Quantum Max Cut on a triangle-free graph with 10 vertices and 14 edges

On 10 qubits, hᵢⱼ = (1 − SWAPᵢⱼ)/2 projects on a singlet. Bound the top eigenvalue λ of Σ hᵢⱼ over the 14 edges 1–2, 1–5, 2–3, 2–7, 3–4, 3–8, 4–5, 4–9, 5–6, 6–7, 6–10, 7–8, 8–9, 9–10.

Bounds are rounded outwards (lower ones down, upper ones up). Percentages come from the printed bounds, and the share of λ that the matching achieves is rounded down.

Any state's score bounds λ from below. A maximum cut, {1,3,5,7,9,10} | {2,4,6,8}, misses 1–5, 9–10, and scores 12/2 as a product state. Singlets on the matching 1–5, 2–7, 3–8, 4–9, 6–10 leave 1/4 on the other edges, and score 5 + 9/4 = 7.25.

From above, a star of d edges has Σh ≤ (d+1)/2, so the positive parts of 2⟨h⟩ − 1 form a fractional matching. Its dual, yᵢ + yⱼ ≥ 1 with y = 1/2 on every vertex, gives λ ≤ (14 + 5)/2 = 9.5.

Squares of Hermitian operators are nonnegative, and expand by h² = h and {hᵢⱼ, hᵢₖ} = (hᵢⱼ + hᵢₖ − hⱼₖ)/2. Images are under (1 10)(2 9)(3 8)(4 7)(5 6).
  (3 − 2(h₁,₂ + h₁,₅))² = 9 − 6(h₁,₂ + h₁,₅) − 2h₂,₅, weight 1, 2 images
  (2 − (h₁,₂ + h₂,₃ + h₂,₇))² = 4 − 2(h₁,₂ + h₂,₃ + h₂,₇) − 0.5(h₁,₃ + h₁,₇ + h₃,₇), weight 3, 2 images
  (2 − (h₂,₃ + h₃,₄ + h₃,₈))² = 4 − 2(h₂,₃ + h₃,₄ + h₃,₈) − 0.5(h₂,₄ + h₂,₈ + h₄,₈), weight 3, 2 images
  (2 − (h₁,₅ + h₄,₅ + h₅,₆))² = 4 − 2(h₁,₅ + h₄,₅ + h₅,₆) − 0.5(h₁,₄ + h₁,₆ + h₄,₆), weight 3, 2 images
  (2 − (h₂,₇ + h₆,₇ + h₇,₈))² = 4 − 2(h₂,₇ + h₆,₇ + h₇,₈) − 0.5(h₂,₆ + h₂,₈ + h₆,₈), weight 3, 2 images
The weighted sum is ≥ 0, with constant 2×9 + 2×3×4 + 2×3×4 + 2×3×4 + 2×3×4 = 114. Dropping non-edges, each coefficient of −h should reach 12:
  1–2, 9–10: 6 + 3×2 = 12
  1–5, 6–10: 6 + 3×2 = 12
  2–3, 8–9: 2×3×2 = 12
  2–7, 4–9: 2×3×2 = 12
  3–4, 7–8: 2×3×2 = 12
  3–8: 2×3×2 = 12
  4–5, 6–7: 2×3×2 = 12
  5–6: 2×3×2 = 12
So λ ≤ 114/12 = 9.5.

Diagonalization certifies 8.43535 ≤ λ ≤ 8.43536. Measured from the lower end, the stars are 13% off and these squares 13%. At level k of a hierarchy, a semidefinite program finds the best sum of squares of degree-k polynomials in Paulis or swaps:
  Pauli level 1 (25 moments): λ ≤ 12.0894, 43% off
  swap level 1 (355 moments, 0.1 s): λ ≤ 8.7538, 3.8% off
  Pauli level 2 (355 moments, 0.2 s): λ ≤ 8.5142, 0.93% off
  swap level 1 plus products of two edges (1193 moments, 2 s): λ ≤ 8.43536, <0.001% off

Uncertified ⟨h⟩ at swap level 1 (in brackets, the top eigenstate), for one edge of each symmetry class: 0.58 (0.39) on 1–2, 0.72 (0.86) on 1–5, 0.61 (0.63) on 2–3, 0.68 (0.78) on 2–7, 0.64 (0.66) on 3–4, 0.67 (0.65) on 3–8, 0.53 (0.30) on 4–5, 0.57 (0.54) on 5–6. The relaxation puts 12.028 on the 36 pairs within {1…9}, where a total spin ≥ 1/2 allows (9 − 1)(9 + 3)/8 = 12. That constraint with its symmetry images gives 8.7518, closing 1% of the gap.

Total spin 5 scores 0. For each lower total spin S, the top eigenvalue, and its bound from swap level 1 with ⟨hS²⟩ = S(S+1)⟨h⟩ imposed:
  S = 4, irrep [9,1], dimension 10 − 1 = 9: 2.800; bound 2.824
  S = 3, irrep [8,2], dimension 45 − 10 = 35: 5.139; bound 5.348
  S = 2, irrep [7,3], dimension 120 − 45 = 75: 6.916; bound 7.238
  S = 1, irrep [6,4], dimension 210 − 120 = 90: 8.048; bound 8.407
  S = 0, irrep [5,5], dimension 252 − 210 = 42: 8.435; bound 8.699
Only S = 0 has a bound reaching λ.

By the printed squares alone, the matching achieves 7.25/9.5 ≥ 76.3% of λ.